Raising a lower bound with T1 and T2 operators, a few at a time: 4 electrons in 4 orbitals of the cation C[C+]1OS1 with its O–S bond stretched to 2.00 Å

The cation C₂H₃OS⁺ (SMILES C[C+]1OS1, with its heavy atoms numbered from the left), with its O–S bond stretched from 1.81 to 2.00 Å. Its heavy atoms lie in the xy plane. Bond lengths in Å: C2–O 1.26. We keep 4 electrons in 4 atom-centred combinations of RHF/cc-pVDZ orbitals, and freeze the other 34. They are 1 = p(O), 2 = p(S), 3 = pz(C2), 4 = pz(O).

Let a_p and b_p remove an up and a down electron from orbital p, and E_pq = a_p†a_q + b_p†b_q. Then H = Σ h_pq E_pq + ½ Σ (pq|rs) (E_pq E_rs − δ_qr E_ps) is defined by these rounded integrals, with h_pq = h_qp and (pq|rs) = (qp|rs) = (rs|pq). Any others are set to zero. That can drop small repulsion integrals, apart from their mean field, which we add to h. With that and the rounding, this H is only a model of the active space. Energies are in millihartree.
h11 = −2638, h22 = −1512, h33 = −1601, h44 = −2684, h12 = −159, h34 = −163
(11|11) = 740, (11|22) = 310, (11|33) = 359, (11|44) = 699, (22|22) = 504, (22|33) = 295, (22|44) = 293, (33|33) = 599, (33|44) = 358, (44|44) = 812
(12|12) = 6, (13|13) = 2, (14|14) = 38, (23|23) = 4, (24|24) = 3, (34|34) = 5
(11|12) = 2, (33|12) = 7
(12|34) = 2

E₀ is the lowest energy of this finite-basis H for N↑ = 2 up and N↓ = 2 down electrons. Write u_p = a_p†a_p and d_p = b_p†b_p for the occupations. ⟨H⟩ is linear in the moments, the expectation values of normal-ordered products, which make up the reduced density matrices (RDMs). As H is real, we can take the state to be real, so that a product and its adjoint have the same moment. We also average every state over exchanging up and down, so that ⟨d1⟩ = ⟨u1⟩ and so on. Minimizing ⟨H⟩ over all values of the moments that meet a chosen set of necessary conditions is a semidefinite program, and gives a lower bound (the variational 2-RDM method, or bootstrap).

The N-representability conditions that we impose are:
- Sum rules: ⟨(N↑ − 2)X⟩ = ⟨(N↓ − 2)X⟩ = 0, where X is 1, a_p†a_q or b_p†b_q.
- The square O†O has ⟨O†O⟩ ≥ 0 for every real combination O of the operators in a chosen basis, so that their moment matrix ⟨A†B⟩ is positive semidefinite. It has a block for each way of changing N↑ and N↓, up to exchanging them: a†a (with b†b and 1), a†b, aa, ba, a†a†, a†b†, a and a†. Complete blocks give the P (pair), Q (hole pair) and G (particle–hole) conditions.

For a cubic operator O, the three-body terms cancel in the anticommutator {O†, O} = O†O + OO†, which we take as its square. So ⟨{O†, O}⟩ ≥ 0 is one more condition on the same moments (Erdahl). Cubic operators in the basis get blocks of their own, with entries ⟨{A†, B}⟩. The blocks are a†aa (with b†ba) and b†aa, which if complete give the T2 condition, and aaa and baa, which give T1. As in the T2′ condition, block a†aa can also take linear operators L′ and L″, through ⟨(O + L′)†(O + L′) + (O + L″)(O + L″)†⟩ ≥ 0. We still write this as ⟨{O†, O}⟩, counting L′ and L″ among O's terms and marking them, as in a1′ and a1″.

This H is small enough to diagonalize, so we do that first. To make a trial state, we take the main kets of the exact lowest state, and optimize and round their amplitudes. This trial state, which we don't normalize, gives an upper bound. In its kets, pq creates the singlet pair a_p†b_q† + a_q†b_p†, and pp creates a_p†b_p†.
ψ = 500|11 44⟩ + 410|12 44⟩ + 331|11 34⟩ + 188|12 34⟩ + 153|22 44⟩ + 103|11 33⟩ + 50|22 34⟩ + 42|12 33⟩ + 9|14 23⟩ + 9|22 33⟩ − 8|11 22⟩ − 5|33 44⟩
Its energy is U ≈ −6839.495, and its correlation energy, counted from the determinant of its most occupied natural orbitals, is 36. The orbitals hold 1.46, 0.54, 0.39 and 1.61 electrons. By the gap we mean U minus the lower bound, and by a gain or loss a rise or fall of the lower bound. We also use E₀ to judge our progress and decide when to stop.

We start with every linear and quadratic operator in the basis. The bound is then −6840.241.

At each step we look for single operators or small groups that would rule out the current minimizer, and shortlist them, mainly by cheap estimates that use ψ. We try each candidate by solving again, and keep the one that raises the bound most per operator. Those that we show or work through are picked afterwards: the winner, and a sample that favours large gains and violations. Choices are made before rounding, and ties or very near ties are broken arbitrarily. Gains, losses and computed bounds follow from the rounded gaps, so a very small gain or loss shows as zero. Moments, matrix entries, weights and other diagnostics are each rounded from unrounded values, so they can disagree in the last digits, or show as zero when small. Numbers are computed in floating point unless they are called proved. Proved bounds are rounded outwards, and the windows between them come from the printed numbers, as do percentages. By the minimizer we mean the optimal moments, taken near their analytic centre if they aren't unique.

The dual solution is a certificate: it writes ⟨H⟩ as the bound plus nonnegative terms, such as weighted squares. A term's slack is its value in ψ, so the slacks add up to the gap and show where the bound, or ψ, falls short. In a tight certificate, an operator's square can therefore have a large weight only if the operator nearly annihilates ψ. A certificate's split into squares isn't unique, so squares that we quote in different places can come from different splits. If a square averages to −v at the minimizer, forcing it up to zero should raise the bound by about kv²/2, where k is its stiffness. A new operator often gains more than that, since it allows other squares too. One extra solve gives the stiffness of every square: 1/k = gᵀ(∇²Φ)⁻¹g, where g is the gradient of that average with respect to the independent moments, and Φ = −μ Σ log det is the interior-point solver's barrier, summed over the blocks and scalar inequalities, at the central path's point with μ = gap/200.

Step 1. The gap is 0.746. We try 22 candidates, and show 6.
Slack in each block or other part of the certificate, leaving out any that rounds to zero: a†a 0.67, a†b 0.04, ba 0.02, a†b† 0.02.
(a) For A = a1†a4a3, B = b1†b4a3 and C = b2†b3a3,
⟨{A†, A}⟩ = ⟨u1⟩ − ⟨u1u3⟩ − ⟨u1u4⟩ + ⟨u3u4⟩ = 0.00000
⟨{A†, B}⟩ = ⟨a1†b4†b1a4⟩ = −0.00392, ⟨{B†, B}⟩ = ⟨u1⟩ − ⟨u1u4⟩ − ⟨u1d3⟩ + ⟨u3d4⟩ = 0.181
⟨{A†, C}⟩ = ⟨a1†b3†b2a4⟩ = 0.0026, ⟨{B†, C}⟩ = −⟨a1†a3†a4a2⟩ = −0.1875, ⟨{C†, C}⟩ = ⟨u2⟩ − ⟨u2u3⟩ − ⟨u2d3⟩ + ⟨u3d3⟩ = 0.207
So O = A + 0.14B + 0.1C has ⟨{O†, O}⟩ = −0.00021, against 0.00016 in ψ.
Adding a1†a4a3, b1†b4a3 and b2†b3a3 would give the enlarged matrix the lowest eigenvalue −0.00025, whose eigenvector's square has stiffness 2500000, which suggests a gain of 0.078. They gain 0.079, though none of them helps alone.
(b) The minimizer has ⟨u2d4⟩ = 0.2349 (0.2334 in ψ). For A = b2†a4a3 and B = b3†a3a1,
⟨{A†, A}⟩ = ⟨u2⟩ − ⟨u2d3⟩ − ⟨u2d4⟩ + ⟨u3u4⟩ = −0.00001
⟨{A†, B}⟩ = ⟨a1†b2†b3a4⟩ = 0.0039, ⟨{B†, B}⟩ = ⟨u3⟩ + ⟨u1u3⟩ − ⟨u1d3⟩ − ⟨u3d3⟩ = 0.18
So O = A − 0.02B has ⟨{O†, O}⟩ = −0.000094, against 0.000068 in ψ.
Adding b2†a4a3 and b3†a3a1 would give eigenvalue −0.000088 and stiffness 6900000, so we expect 0.027. They gain 0.038, and separately they gain 0.001 and 0.000.
(c) The minimizer has ⟨u1d2⟩ = 0.2439 (0.2414 in ψ). For A = b2†a2a1, B = b3†a3a1 and C = b3†a4a2,
⟨{A†, A}⟩ = ⟨u2⟩ + ⟨u1u2⟩ − ⟨u1d2⟩ − ⟨u2d2⟩ = 0.00001
⟨{A†, B}⟩ = −⟨a2†b3†b2a3⟩ = 0.00393, ⟨{B†, B}⟩ = ⟨u3⟩ + ⟨u1u3⟩ − ⟨u1d3⟩ − ⟨u3d3⟩ = 0.181
⟨{A†, C}⟩ = ⟨a1†b3†b2a4⟩ = 0.0026, ⟨{B†, C}⟩ = ⟨a1†a3†a4a2⟩ = 0.1875, ⟨{C†, C}⟩ = ⟨u3⟩ + ⟨u2u4⟩ − ⟨u2d3⟩ − ⟨u3d4⟩ = 0.207
So O = A − 0.14B + 0.1C has ⟨{O†, O}⟩ = −0.00020, against 0.000071 in ψ.
Adding b2†a2a1, b3†a3a1 and b3†a4a2 would give eigenvalue −0.00025 and stiffness 1800000, so we expect 0.056. They gain 0.058, though none of them helps alone.
Gains from other candidates: b2†a4a3, b3†a3a1 and b3†a4a2 → 0.113; b2a2a1, b3a3a1 and b3a4a2 → 0.113; b3a3a1, b3a4a2 and b2a4a3 → 0.058.
We keep b2†a4a3, b3†a3a1 and b3†a4a2. The new certificate has b3†a4a2 in the square of b2†a4a3 − 0.09 b3†a3a1 + 0.07 b3†a4a2, with weight 520.

Step 2. The gap is 0.633. We try 23 candidates, and show 10.
Terms with most slack, taking at most one from each block: the square of u1 + d1 + 0.73 u4 − 2.33 + … with weight 333 has 0.51.
(a) The minimizer has ⟨u1d1⟩ = 0.484 (0.488 in ψ) and ⟨u2⟩ = 0.2721 (0.2705 in ψ). For A = b1a2a1, B = b4a3a1 and C = b4a4a2,
⟨{A†, A}⟩ = 1 − 2⟨u1⟩ − ⟨u2⟩ + ⟨u1u2⟩ + ⟨u1d1⟩ + ⟨u1d2⟩ = −0.00005
⟨{A†, B}⟩ = ⟨a1†b2†b3a4⟩ = 0.0027, ⟨{B†, B}⟩ = 1 − ⟨u1⟩ − ⟨u3⟩ − ⟨u4⟩ + ⟨u1u3⟩ + ⟨u1d4⟩ + ⟨u3d4⟩ = 0.180
⟨{A†, C}⟩ = −⟨a1†b1†b4a4⟩ = 0.0018, ⟨{B†, C}⟩ = ⟨a1†a3†a4a2⟩ = 0.187, ⟨{C†, C}⟩ = 1 − ⟨u2⟩ − 2⟨u4⟩ + ⟨u2u4⟩ + ⟨u2d4⟩ + ⟨u4d4⟩ = 0.208
So O = A − 0.1B + 0.08C has ⟨{O†, O}⟩ = −0.00016, against 0.000030 in ψ.
Adding b1a2a1, b4a3a1 and b4a4a2 would give eigenvalue −0.00017 and stiffness 1300000, so we expect 0.019. They gain 0.020, and separately they gain 0.004, 0.000 and 0.000.
(b) The minimizer has ⟨u2⟩ = 0.2721 (0.2705 in ψ) and ⟨u3⟩ = 0.1982 (0.1971 in ψ). For A = b2a4a3 and B = b3a4a2,
⟨{A†, A}⟩ = 1 − ⟨u2⟩ − ⟨u3⟩ − ⟨u4⟩ + ⟨u2d3⟩ + ⟨u2d4⟩ + ⟨u3u4⟩ = −0.00004
⟨{A†, B}⟩ = ⟨a2†b3†b2a3⟩ = −0.0040, ⟨{B†, B}⟩ = 1 − ⟨u2⟩ − ⟨u3⟩ − ⟨u4⟩ + ⟨u2u4⟩ + ⟨u2d3⟩ + ⟨u3d4⟩ = 0.18
So O = A + 0.02B has ⟨{O†, O}⟩ = −0.00013, against 0.00011 in ψ.
Adding b3a4a2 and b2a4a3 would give eigenvalue −0.00013 and stiffness 1200000, so we expect 0.010. They gain 0.006, and separately they gain 0.000 and 0.000.
(c) The minimizer has ⟨u1d2⟩ = 0.2435 (0.2414 in ψ). For A = b2†a2a1, B = b3†a3a1 and C = b3†a4a2,
⟨{A†, A}⟩ = ⟨u2⟩ + ⟨u1u2⟩ − ⟨u1d2⟩ − ⟨u2d2⟩ = −0.00004
⟨{A†, B}⟩ = −⟨a2†b3†b2a3⟩ = 0.0040, ⟨{B†, B}⟩ = ⟨u3⟩ + ⟨u1u3⟩ − ⟨u1d3⟩ − ⟨u3d3⟩ = 0.180
⟨{A†, C}⟩ = ⟨a1†b3†b2a4⟩ = 0.0028, ⟨{B†, C}⟩ = ⟨a1†a3†a4a2⟩ = 0.187, ⟨{C†, C}⟩ = ⟨u3⟩ + ⟨u2u4⟩ − ⟨u2d3⟩ − ⟨u3d4⟩ = 0.208
So O = A − 0.13B + 0.1C has ⟨{O†, O}⟩ = −0.00026, against 0.000027 in ψ.
Adding b2†a2a1 would give eigenvalue −0.00033 and stiffness 710000, so we expect 0.039. It gains 0.031.
Gains from other candidates: b1†a4a3 → 0.012; b3†a4a1, b4†a3a1 and b4†a4a2 → 0.027; b4†a3a1 → 0.002; b4†a4a1 → 0.023; b4a3a1, b4a4a2 and b1a4a3 → 0.011; b4a3a2 and b2a4a3 → 0.007; b2a4a3 → 0.000.
We keep b2†a2a1, which takes two electrons from p(O) and p(S) and puts one into p(S).

Step 3. The gap is 0.602. We try 21 candidates, and show 5.
Gains from some candidates: b1†a4a3 → 0.000; b3†a4a1 → 0.006; b4†a4a1 → 0.003; b4†a4a2 → 0.004; b3a2a1 and b3a4a3 → 0.001.
A larger group can help where its members can't. So when progress is slow, we may also add many of a block's operators at once, and repeatedly drop those that the certificate needs least. Of the groups along the way that are small enough for one step (never over 14) and keep over 15% of the gain that the pruning starts with, we take the one that gains most per operator. Blocks that are hardly violated or lack fewer than four operators are left out. A dash means that the operators added gain too little to be worth pruning, or that pruning left no such group. In block a†aa the pruning starts from only 64 of the missing operators.
block | lowest eigenvalue if complete | missing operators | gain from all | group left by pruning | its gain | per operator
a†aa | −0.0016 | 96 | 0.599 | a4†a3a1, u4a1, a4†a3a2, d1a1, b1†b2a1, b1†b4a4, b2†b1a1, d2a2, b4†b3a1, d4a1, b4†b3a2, a2′, a1″, a2″ | 0.111 | 0.0079
b†aa | −0.00045 | 20 | 0.111 | b3†a4a1, b4†a3a1, b4†a4a1, b4†a3a2 | 0.080 | 0.020
baa | −0.00045 | 24 | 0.111 | b3a3a1, b4a3a1, b3a4a1, b4a4a1, b3a3a2, b4a4a2 | 0.074 | 0.012
We keep b3†a4a1, b4†a3a1, b4†a4a1 and b4†a3a2.

Step 4. The gap is 0.522. We try 10 candidates, and show 4.
add | lowest eigenvector of the enlarged matrix | eigenvalue −v | eigenvector's square in ψ | k | kv²/2 | gain
b1†a2a1 | 0.7 b1†a2a1 − 0.3 b3†a3a1 + 0.3 b3†a4a2 + 0.3 b4†a4a1 + … | −0.000050 | 0.0000046 | 460000 | 0.001 | 0.008
b1†a4a3 | 0.7 b1†a4a3 + 0.4 b3†a4a2 − 0.4 b3†a3a1 + 0.3 b4†a4a1 + … | −0.000092 | 0.0000028 | 220000 | 0.001 | 0.003
b3†a3a2 | 0.6 b2†a4a3 − 0.6 b3†a3a2 − 0.4 b4†a3a1 − 0.3 b2†a2a1 + … | −0.00010 | 0.000007 | 150000 | 0.001 | 0.009
b4†a4a2 | 0.6 b2†a4a3 + 0.6 b4†a4a2 − 0.3 b2†a2a1 + 0.3 b3†a4a2 + … | −0.00010 | 0.000005 | 160000 | 0.001 | 0.005
We keep b3†a3a2, which takes two electrons from p(S) and pz(C2) and puts one into pz(C2). To see why b3†a3a2 and b4†a3a1 go together, note that (b3†a3a2)†|11 34⟩ = −(b4†a3a1)†|12 44⟩. These kets have amplitudes 331 and 410 in ψ, so they cancel in the adjoint of b3†a3a2 + 0.81 b4†a3a1. Its square averages to 0.016 in ψ, against 0.19 for b3†a3a2 alone. The new certificate has b3†a3a2 in the square of b2†a2a1 + 0.87 b3†a3a2 + 0.43 b4†a3a1 − 0.38 b3†a4a2 + …, with weight 106.

Step 5. The gap is 0.513. We try 8 candidates, and show 3.
Gains from some candidates: b1†a2a1 → 0.004; b1†a4a3 → 0.006; b4†a4a2 → 0.004.
We again add many operators at once and prune them. In block a†aa the pruning starts from only 64 of the missing operators.
block | lowest eigenvalue if complete | missing operators | gain from all | group left by pruning | its gain | per operator
a†aa | −0.0013 | 96 | 0.510 | a1†a4a2, a2†a3a1, u2a3, d1a4, d2a3, b2†b1a4, d3a3, d3a4, b3†b4a4, b4†b3a3, a3′, a4′, a3″, a4″ | 0.104 | 0.0074
b†aa | −0.00030 | 15 | 0.022 | b1†a2a1, b1†a3a1, b1†a4a1, b1†a3a2, b1†a4a2, b2†a3a1, b2†a4a1, b3†a2a1 | 0.018 | 0.0023
baa | −0.00030 | 24 | 0.022 | b4a2a1, b1a3a1, b1a4a1, b1a3a2, b2a3a2, b1a4a2, b2a4a2, b3a4a3 | 0.019 | 0.0024
We keep a1†a4a2, a2†a3a1, u2a3, d1a4, d2a3, b2†b1a4, d3a3, d3a4, b3†b4a4, b4†b3a3, a3′, a4′, a3″ and a4″.

Step 6. The gap is 0.409. We try 34 candidates, and show 8.
Slack by part: a†a 0.261, a†b 0.015, ba 0.018, a†b† 0.010, a†aa 0.079, b†aa 0.026.
For A = b1†a4a3, B = b4†a4a1, C = b3†a4a1 and D = b4†a3a2,
⟨{A†, A}⟩ = ⟨u1⟩ − ⟨u1d3⟩ − ⟨u1d4⟩ + ⟨u3u4⟩ = 0.000178
⟨{A†, B}⟩ = −⟨a1†b1†b4a3⟩ = −0.00202, ⟨{B†, B}⟩ = ⟨u4⟩ + ⟨u1u4⟩ − ⟨u1d4⟩ − ⟨u4d4⟩ = 0.1860
⟨{A†, C}⟩ = −⟨a1†b1†b3a3⟩ = 0.00365, ⟨{B†, C}⟩ = ⟨a3†a4⟩ − ⟨d1a3†a4⟩ − ⟨d4a3†a4⟩ = −0.2381, ⟨{C†, C}⟩ = ⟨u3⟩ + ⟨u1u4⟩ − ⟨u1d3⟩ − ⟨u3d4⟩ = 0.425
⟨{A†, D}⟩ = ⟨a1†b2†b4a4⟩ = 0.00428, ⟨{B†, D}⟩ = ⟨a1†a4†a3a2⟩ = 0.1324, ⟨{C†, D}⟩ = 0, ⟨{D†, D}⟩ = ⟨u4⟩ + ⟨u2u3⟩ − ⟨u2d4⟩ − ⟨u3d4⟩ = 0.425
So O = A + 0.11B + 0.05C − 0.045D has ⟨{O†, O}⟩ = −0.000043, against 0.000042 in ψ.
Adding b1†a4a3 would give eigenvalue −0.00020 and stiffness 210000, so we expect 0.004. It gains 0.010.
Other candidates:
add | eigenvector | −v | in ψ | k | kv²/2 | gain
b1†b3a1 | 0.6 a4″ + 0.5 a3″ − 0.4 d3a3 + 0.021 b1†b3a1 + … | −0.000086 | 0.00010 | 13000000 | 0.048 | 0.049
b1†b4a1 | 0.4 a3′ + 0.4 d3a3 + 0.4 u2a3 − 0.021 b1†b4a1 + … | −0.000044 | 0.00012 | 3600000 | 0.003 | 0.011
b1†b4a2 | 0.6 a4″ + 0.5 a3″ − 0.4 d3a3 + 0.03 b1†b4a2 + … | −0.00011 | 0.000092 | 10000000 | 0.061 | 0.060
b2†b3a1 | 0.4 d3a3 + 0.4 a3′ + 0.4 u2a3 + 0.024 b2†b3a1 + … | −0.000034 | 0.00012 | 4300000 | 0.002 | 0.009
b3†b2a2 | 0.5 a4″ + 0.5 a3″ − 0.4 d3a3 − 0.02 b3†b2a2 + … | −0.000055 | 0.000093 | 16000000 | 0.024 | 0.030
b4†b2a1 | 0.5 a4″ + 0.5 a3″ − 0.4 d3a3 + 0.014 b4†b2a1 + … | −0.000045 | 0.00010 | 21000000 | 0.021 | 0.026
b1†a2a1 | 0.8 b1†a2a1 + 0.4 b3†a3a1 − 0.3 b2†a4a3 + 0.2 b4†a4a1 + … | −0.00010 | 0.000080 | 1700000 | 0.009 | 0.012
We keep b1†b4a2, which takes two electrons from p(S) and pz(O) and puts one into p(O).

Step 7. The gap is 0.349. We try 37 candidates, and show 10.
add | eigenvector | −v | in ψ | k | kv²/2 | gain
a2†a4a1 | 0.5 a4″ + 0.4 a3″ − 0.4 u2a3 − 0.04 a2†a4a1 + … | −0.000044 | 0.00013 | 7500000 | 0.007 | 0.018
b1†b3a1 | 0.4 u2a3 + 0.4 d3a3 − 0.4 a3″ + 0.1 b1†b3a1 + … | −0.000044 | 0.000069 | 9800000 | 0.009 | 0.021
b2†b1a3, b3†b2a2 | 0.6 a4″ + 0.5 a3″ − 0.3 d3a3 − 0.3 u2a3 + … | −0.00013 | 0.00012 | 7500000 | 0.063 | 0.081
b3†b2a2 | 0.6 a4″ + 0.5 a3″ − 0.4 d3a3 − 0.025 b3†b2a2 + … | −0.000082 | 0.000055 | 8700000 | 0.029 | 0.043
b3†b4a3 | 0.5 b3†b4a3 − 0.5 d3a4 − 0.4 u2a3 + 0.4 a1†a4a2 + … | −0.000083 | 0.00017 | 550000 | 0.002 | 0.003
b4†b2a1 | 0.6 a4″ + 0.5 a3″ − 0.4 d3a3 + 0.018 b4†b2a1 + … | −0.000070 | 0.000055 | 11000000 | 0.027 | 0.038
b4†b1a2 | 0.6 a4″ + 0.5 a3″ − 0.4 d3a3 + 0.018 b4†b1a2 + … | −0.000070 | 0.000054 | 11000000 | 0.027 | 0.039
d4a4 | 0.4 a3″ − 0.4 d3a3 + 0.4 d3a4 + 0.3 d4a4 + … | −0.000040 | 0.000091 | 5600000 | 0.004 | 0.010
b1†a2a1 | 0.8 b1†a2a1 + 0.4 b3†a3a1 − 0.3 b2†a4a3 − 0.3 b3†a4a2 + … | −0.00013 | 0.000036 | 1000000 | 0.008 | 0.016
b1†a4a3 | 0.7 b1†a4a3 + 0.4 b4†a4a1 + 0.3 b4†a3a1 + 0.3 b3†a4a2 + … | −0.00033 | 0.000025 | 140000 | 0.008 | 0.014
We keep b3†b2a2, which takes two electrons from p(S) and puts one into pz(C2).

Step 8. The gap is 0.306. We try 38 candidates, and show 6.
Slack by part: a†a 0.227, a†b 0.014, ba 0.004, a†b† 0.008, a†aa 0.046, b†aa 0.007.
Terms with most slack: the square of a1†a2 + b1†b2 − 0.97 u1 + 1.42 + … with weight 73 has 0.21; the square of a4″ + 0.84 a3″ − 0.73 d3a3 − 0.63 u2a3 + … with weight 253 has 0.05.
add | eigenvector | −v | in ψ | k | kv²/2 | gain
b2†b3a2 | 0.5 u2a3 − 0.4 a1†a4a2 + 0.4 d3a3 − 0.2 b2†b3a2 + … | −0.000074 | 0.000076 | 1400000 | 0.004 | 0.015
b2†b1a3 | 0.4 a3″ + 0.4 a4″ − 0.4 u2a3 − 0.1 b2†b1a3 + … | −0.000092 | 0.00017 | 3800000 | 0.016 | 0.038
b3†b4a3 | 0.5 b3†b4a3 − 0.4 d3a4 − 0.4 u2a3 + 0.4 a1†a4a2 + … | −0.00017 | 0.00018 | 400000 | 0.006 | 0.004
d4a4 | 0.4 d3a4 − 0.4 u2a3 + 0.4 d4a4 − 0.3 a3′ + … | −0.000022 | 0.000089 | 2600000 | 0.001 | 0.001
b1†a4a3 | 0.7 b1†a4a3 − 0.4 b3†a3a1 + 0.3 b4†a3a1 + 0.3 b3†a4a2 + … | −0.00037 | 0.000007 | 120000 | 0.008 | 0.011
b4a4a3 | b4a4a3 | −0.000020 | 0.000091 | 1000000 | <0.001 | 0.000
We keep b2†b1a3, which takes two electrons from p(O) and pz(C2) and puts one into p(S).

Step 9. The gap is 0.268. We try 35 candidates, and show 6.
add | eigenvector | −v | in ψ | k | kv²/2 | gain
a4†a2a1 | 0.5 a4″ + 0.4 a3″ − 0.4 u2a3 − 0.2 a4†a2a1 + … | −0.000010 | 0.000065 | 210000000 | 0.011 | 0.010
b1†b3a2 | 0.4 u2a3 − 0.4 a3″ + 0.4 d3a3 − 0.02 b1†b3a2 + … | −0.000031 | 0.000066 | 18000000 | 0.009 | 0.019
b2†b3a2 | 0.5 u2a3 − 0.4 a3″ + 0.4 d3a3 − 0.1 b2†b3a2 + … | −0.000048 | 0.000055 | 5500000 | 0.006 | 0.015
d4a3 | 0.6 a4″ − 0.4 a3′ + 0.4 d4a3 − 0.3 u2a3 + … | −0.000066 | 0.000073 | 3100000 | 0.007 | 0.012
b1†a4a3 | 0.7 b1†a4a3 + 0.4 b4†a4a1 + 0.3 b3†a4a2 − 0.3 b3†a3a1 + … | −0.00023 | 0.000003 | 130000 | 0.003 | 0.008
b4†a4a2 | 0.7 b4†a3a1 + 0.4 b4†a4a1 − 0.4 b4†a4a2 + 0.4 b3†a3a2 + … | −0.000092 | 0.000015 | 1200000 | 0.005 | 0.004
We keep b1†b3a2, which takes two electrons from p(S) and pz(C2) and puts one into p(O).

At step 4 we also tried adding many operators at once and pruning them, but got no better small group. With 27 operators added, the bound is −6839.744 and the gap is 0.249. We stop here to keep the program small.

To judge what completing one block would gain, we can add up kv²/2 over the negative eigenvectors that it would have at the last minimizer:
block | lowest eigenvalue | Σ kv²/2 | gain
a†aa | −0.0014 | 0.19 | 0.246
b†aa | −0.00072 | 0.032 | 0.056
aaa | 0 | 0 | 0.000
baa | −0.00072 | 0.032 | 0.056
Completing every cubic block would leave a gap of 0.003.

Call an orbital full if it holds over 1.5 electrons in ψ, empty if under 0.5, and otherwise half-full. This is what the bound loses when a whole class of operators is taken out of the basis, leaving aside the constant and any linear operators:
takes electrons from | puts them into | operators | loss
full, half-full | half-full | 4 | 0.208
empty, half-full | half-full | 5 | 0.264
half-full, half-full | empty | 1 | 0.042
empty, empty | empty | 1 | 0.251
empty, full | empty | 1 | 0.120
full, full | empty | 1 | 0.151
empty, empty | full | 1 | 0.226
half-full, half-full | half-full | 1 | 0.021
empty, full | half-full | 1 | 0.085
empty, half-full | empty | 2 | 0.025
full, half-full | empty | 2 | 0.079
empty, half-full | full | 2 | 0.057
full, half-full | full | 1 | 0.002

The sum-of-squares certificate for the conditions that we chose, rounded to rational numbers and verified in exact arithmetic, proves E₀ ≥ −6839.744. These are some of its main squares:
weight | operator | slack
136 | a1†a2 − 0.53 u1 + 0.43 u2 + 0.57 + … | 0.070
134 | b1†b2 − 0.57 d1 + 0.43 d2 + 0.64 + … | 0.085
278 | a4″ + 0.89 a3″ − 0.77 u2a3 − 0.75 d3a3 + … | 0.069
131 | b2†a2a1 − 0.09 b4†a3a1 + 0.09 b3†a3a1 − 0.07 b3†a4a1 + … | 0.002
44 | b3†a3a2 + 0.62 b4†a3a1 − 0.46 b3†a4a2 + 0.36 b4†a4a1 + … | 0.001
9.0 | b3†a4a2 + b4†a4a1 + 0.83 b4†a3a1 − 0.71 b3†a3a1 + … | 0.001
The operator a1†a2 − 0.6 u1 takes an electron from the antibonding combination of p(S) and p(O), φ2 − 0.6φ1 (where φ_p is orbital p), which holds only 0.02 up electrons. So its square averages to only 0.030 in ψ, against 0.27 for a1†a2 alone.
The operator b1†b2 − 0.6 d1 takes an electron from the antibonding combination of p(S) and p(O), φ2 − 0.6φ1, which holds only 0.02 down electrons. So its square averages to only 0.030 in ψ, against 0.27 for b1†b2 alone.
Note that b4†a4a1|11 34⟩ = −b3†a4a2|12 44⟩. These kets have amplitudes 331 and 410 in ψ, so they cancel in b4†a4a1 + 0.81 b3†a4a2. Its square averages to 0.016 in ψ, against 0.19 for b4†a4a1 alone.

With the trial state, we have proved −6839.744 ≤ E₀ ≤ −6839.494, a window of 0.250, or 0.69% of ψ's correlation energy. Our earlier diagonalization gave E₀ ≈ −6839.496, so the lower bound is off by 0.248 and the upper by 0.002.